Bottom of the lowest band, from local energies, in a tetragonal lattice with space group P4̄m2

A particle in the infinite continuum has H = −∇² + V, where

V = −0.8 C₁ + 0.8 C₂ − C₃
C₁ = cos x + cos y
C₂ = cos z
C₃ = cos x sin z − cos y sin z

The coordinates are the phases bᵢ·r of the cell's reciprocal basis, so ∇² = ∂x² + ∂y² + 1.5∂z², with energies in units of ħ²b₁²/2m. Reciprocal vectors G = (h, j, l) have integer entries, and |G|² = h² + j² + 1.5l². Bound the least energy E₀, which is measured from V's mean.

Bounds are rounded outwards (lower ones down, upper ones up). Percentages come from the printed numbers.

Term by term V ≥ −(0.8×2 + 0.8×1 + 1×2) = −4.4, and subdividing the cell proves V ≥ v = −2.41. To improve on E₀ ≥ −2.41, write H = (∇ + ∇S)†·(∇ + ∇S) + ε, with S real and periodic. Here ε = V + ∇²S − |∇S|² is the local energy of exp(−S). The first term is nonnegative and annihilates exp(−S), so min ε ≤ E₀ ≤ max ε (Barta).

Build S from C₁, C₂ and C₃. Each symmetrized wave C below has −∇²C = tC, so its coefficient in ∇Cᵢ·∇Cⱼ is that in CᵢCⱼ times (tᵢ + tⱼ − t)/2.

wave | t | size at most
C₁ | 1 | 2
C₂ | 1.5 | 1
C₃ | 2.5 | 2
C₄ = cos x cos y | 2 | 1
C₅ = cos x cos z + cos y cos z | 2.5 | 2
C₆ = cos 2x + cos 2y | 4 | 2
C₇ = cos 2x sin z − cos 2y sin z | 5.5 | 2
C₈ = cos 2z | 6 | 1
C₉ = cos x sin 2z − cos y sin 2z | 7 | 2
C₁₀ = cos x cos y cos 2z | 8 | 1
C₁₁ = cos 2x cos 2z + cos 2y cos 2z | 10 | 2

C₁² = 1 + 2 C₄ + (1/2) C₆, so |∇C₁|² = 1 − (1/2) C₆
C₁C₂ = C₅, so ∇C₁·∇C₂ = 0
C₁C₃ = (1/2) C₇, so ∇C₁·∇C₃ = −(1/2) C₇
C₂² = 1/2 + (1/2) C₈, so |∇C₂|² = 3/4 − (3/4) C₈
C₂C₃ = (1/2) C₉, so ∇C₂·∇C₃ = −(3/4) C₉
C₃² = 1/2 − C₄ + (1/4) C₆ − (1/2) C₈ + C₁₀ − (1/4) C₁₁, so |∇C₃|² = 5/4 − (3/2) C₄ + (1/8) C₆ + (1/4) C₈ − (3/2) C₁₀ + (5/8) C₁₁

For S = s₁C₁ + s₂C₂ + s₃C₃, ε has mean −s₁² − 0.75 s₂² − 1.25 s₃², and its terms include C₁ times −0.8 − s₁, C₂ times 0.8 − 1.5 s₂ and C₃ times −1 − 2.5 s₃.

The coefficients −0.8, 8/15 and −0.4 would make ∇²S cancel V. Tuned for a term-by-term estimate, S = −0.32 C₁ + 0.21 C₂ − 0.36 C₃ gives
ε = −0.297475 − 0.48 C₁ + 0.485 C₂ − 0.1 C₃ + 0.1944 C₄ + 0.035 C₆ + 0.1152 C₇ + 0.000675 C₈ − 0.1134 C₉ + 0.1944 C₁₀ − 0.081 C₁₁.
The waves add up to at most 2.7237 in size, so E₀ ≥ −3.022, which is no better than v.

Tuned for the true minimum, S = −0.48 C₁ + 0.33 C₂ − 0.24 C₃ gives
ε = −0.384075 − 0.32 C₁ + 0.305 C₂ − 0.4 C₃ + 0.0864 C₄ + 0.108 C₆ + 0.1152 C₇ + 0.067275 C₈ − 0.1188 C₉ + 0.0864 C₁₀ − 0.036 C₁₁.
Subdivision proves −1.026 ≤ ε ≤ 0.95 everywhere.

Since min ε is concave in S, it can be maximized numerically, and then proved by subdivision. The listed waves join S in order of their terms' sizes in the last ε above. The shortfall is measured from the upper end of −0.7982 ≤ E₀ ≤ −0.7981, which Ritz's method and a Schur complement give in 704 fully symmetric functions (the ground state is positive, so it has that symmetry).

waves in S | rounded coefficients of C₁, C₂, C₃ | E₀ ≥ | relative shortfall | time
C₁, C₂ and C₃ | −0.49, 0.33, −0.24 | −1.024 | 28% | 0.1 s
+ C₇, C₉ | −0.47, 0.34, −0.24 | −1.011 | 27% | 0.4 s
+ C₄, C₆, C₁₀ | −0.58, 0.37, −0.30 | −0.920 | 15% | 0.6 s
+ C₅, C₈, C₁₁ | −0.58, 0.42, −0.31 | −0.859 | 7.6% | 2.6 s
+ 11 more from the previous row's ε | −0.62, 0.43, −0.33 | −0.828 | 3.7% | 0.8 s
+ 22 more from the previous row's ε | −0.63, 0.46, −0.34 | −0.810 | 1.5% | 1.5 s

The dual of the first row minimizes the energy over densities subject only to the uncertainty relation ⟨−∇²⟩ ≥ (1/4) ⟨C₁⟩²/⟨1 − (1/2) C₆⟩ and those for other mixtures of C₁, C₂ and C₃. These means are uncertified:

mean of | relaxed density | ground state
C₁ | 0.91 | 0.99
C₂ | −0.49 | −0.41
C₃ | 0.36 | 0.19
−∇² | 0.45 | 0.51

Second-order perturbation theory gives −0.8²×1/1 − 0.8²×(1/2)/1.5 − 1²×(1/2)/2.5 ≈ −1.053, which is provably too low, by about 32% of |E₀|.